A characteristic polynomial for the quantum Fredrickson–Andersen model on a tetrahedron

The bonds ⟨ij⟩ are 1–2, 1–3, 1–4, 2–3, 2–4, 3–4. Each site is 0 or 1 (excited, at energy δ), and at least one is excited. A site flips with amplitude −g times its number of excited neighbours. Enclose the lowest eigenvalue E₀ for
  (a) g = 1; δ = 4
  (b) g = 1; δ = 6
  (c) g = 3; δ = 8
  (d) g = 2; δ = 1

Bounds are rounded outwards (lower ones down, upper ones up). Percentages come from the rounded numbers as printed.

(a) No off-diagonal element is positive, so by Perron–Frobenius some ground state is nonnegative and has every symmetry. Up to the site permutations (1 2 3 4) and (1 2), the amplitudes (with their weights) are ψ₁ on 1000 (4), ψ₂ on 1100 (6), ψ₃ on 1110 (4), ψ₄ on 1111 (1). The weight w counts the configurations that share an amplitude. H is symmetric for the squared norm Σ wψ², and ⟨H⟩ = Σ wψ(Hψ)/Σ wψ². On the amplitudes, H acts as
  (Hψ)₁ = 4ψ₁ − 3ψ₂
  (Hψ)₂ = −2ψ₁ + 8ψ₂ − 4ψ₃
  (Hψ)₃ = −6ψ₂ + 12ψ₃ − 3ψ₄
  (Hψ)₄ = −12ψ₃ + 16ψ₄
The sums of the principal minors, size by size, are 4 + 8 + 12 + 16 = 40; 26 + 48 + 64 + 72 + 128 + 156 = 494; 216 + 416 + 624 + 864 = 2120; 2520. So q(x) = det(x − H) = x⁴ − 40x³ + 494x² − 2120x + 2520.

Expand about a whole number just below the spectrum: q(1 + u) = u⁴ − 36u³ + 380u² − 1248u + 855. The roots u are real because H is Hermitian, and positive because the signs alternate. With cₖ the coefficient of uᵏ, Σ 1/u = −c₁/c₀ and Σ 1/u² = (c₁² − 2c₀c₂)/c₀², and each sum exceeds the term of the lowest root. Σ 1/u = 416/285 gives E₀ ≥ 1.6850 (Newton's step), and Σ 1/u² = (1248² − 2·855·380)/855² gives E₀ ≥ 1 + 855/√907704 ≥ 1.8974. The quotient of the sums is a weighted mean of the roots, so E₀ ≤ 1 + 1248·855/907704 ≤ 2.1756. The trial state ψ = (7, 5, 4, 3) has Hψ = (13, 10, 9, 0) and ⟨H⟩ = (364 + 300 + 144)/(196 + 150 + 64 + 9) = 808/419 ≤ 1.9285.

Hence 1.8974 ≤ E₀ ≤ 1.9285, a gap of 1.5% of the trial energy's depth below the best unsymmetrized configuration (at 4). Numerically (uncertified) E₀ ≈ 1.9218, so the lower bound has 78% of the slack.

(b) Now
  (Hψ)₁ = 6ψ₁ − 3ψ₂
  (Hψ)₂ = −2ψ₁ + 12ψ₂ − 4ψ₃
  (Hψ)₃ = −6ψ₂ + 18ψ₃ − 3ψ₄
  (Hψ)₄ = −12ψ₃ + 24ψ₄
The minors add to 6 + 12 + 18 + 24 = 60; 66 + 108 + 144 + 192 + 288 + 396 = 1194; 1044 + 1584 + 2376 + 4176 = 9180; 22680. So q(x) = x⁴ − 60x³ + 1194x² − 9180x + 22680.

Now q(4 + u) = u⁴ − 44u³ + 570u² − 2252u + 1480. Σ 1/u = 563/370 gives E₀ ≥ 4.6571, and Σ 1/u² = (2252² − 2·1480·570)/1480² gives E₀ ≥ 4 + 1480/√3384304 ≥ 4.8045. Their quotient gives E₀ ≤ 4 + 2252·1480/3384304 ≤ 4.9849. The trial state ψ = (10, 4, 2, 1) has Hψ = (48, 20, 9, 0) and ⟨H⟩ = (1920 + 480 + 72)/(400 + 96 + 16 + 1) = 824/171 ≤ 4.8188.

Hence 4.8045 ≤ E₀ ≤ 4.8188, a gap of 1.2% of the trial energy's depth below the best unsymmetrized configuration (at 6). Numerically E₀ ≈ 4.8149, so the lower bound has 73% of the slack.

(c) Now
  (Hψ)₁ = 8ψ₁ − 9ψ₂
  (Hψ)₂ = −6ψ₁ + 16ψ₂ − 12ψ₃
  (Hψ)₃ = −18ψ₂ + 24ψ₃ − 9ψ₄
  (Hψ)₄ = −36ψ₃ + 32ψ₄
The minors add to 8 + 16 + 24 + 32 = 80; 74 + 192 + 256 + 168 + 512 + 444 = 1646; 48 + 2368 + 3552 + 192 = 6160; −22440. So q(x) = x⁴ − 80x³ + 1646x² − 6160x − 22440.

Now q(−3 + u) = u⁴ − 92u³ + 2420u² − 18304u + 13095. Σ 1/u = 18304/13095 gives E₀ ≥ −2.2846, and Σ 1/u² = (18304² − 2·13095·2420)/13095² gives E₀ ≥ −3 + 13095/√271656616 ≥ −2.2055. Their quotient gives E₀ ≤ −3 + 18304·13095/271656616 ≤ −2.1176. The trial state ψ = (8, 9, 10, 10) has Hψ = (−17, −24, −12, −40) and ⟨H⟩ = (−544 − 1296 − 480 − 400)/(256 + 486 + 400 + 100) = −1360/621 ≤ −2.1900.

Hence −2.2055 ≤ E₀ ≤ −2.1900, a gap of 0.15% of the trial energy's depth below the best unsymmetrized configuration (at 8). Numerically E₀ ≈ −2.2032, so the upper bound has 85% of the slack.

(d) Now
  (Hψ)₁ = ψ₁ − 6ψ₂
  (Hψ)₂ = −4ψ₁ + 2ψ₂ − 8ψ₃
  (Hψ)₃ = −12ψ₂ + 3ψ₃ − 6ψ₄
  (Hψ)₄ = −24ψ₃ + 4ψ₄
The minors add to 1 + 2 + 3 + 4 = 10; −22 + 3 + 4 − 90 + 8 − 132 = −229; −162 − 88 − 132 − 648 = −1030; 2520. So q(x) = x⁴ − 10x³ − 229x² + 1030x + 2520.

Now q(−13 + u) = u⁴ − 62u³ + 1175u² − 6874u + 960. Σ 1/u = 3437/480 gives E₀ ≥ −12.8604, and Σ 1/u² = (6874² − 2·960·1175)/960² gives E₀ ≥ −13 + 960/√44995876 ≥ −12.8569. Their quotient gives E₀ ≤ −13 + 6874·960/44995876 ≤ −12.8533. The trial state ψ = (2, 4, 7, 10) has Hψ = (−22, −56, −87, −128) and ⟨H⟩ = (−176 − 1344 − 2436 − 1280)/(16 + 96 + 196 + 100) = −77/6 ≤ −12.8333.

Hence −12.8569 ≤ E₀ ≤ −12.8533, a gap of 0.026% of the upper bound's depth below the best unsymmetrized configuration (at 1). Numerically E₀ ≈ −12.85687, so the upper bound has over 99% of the slack.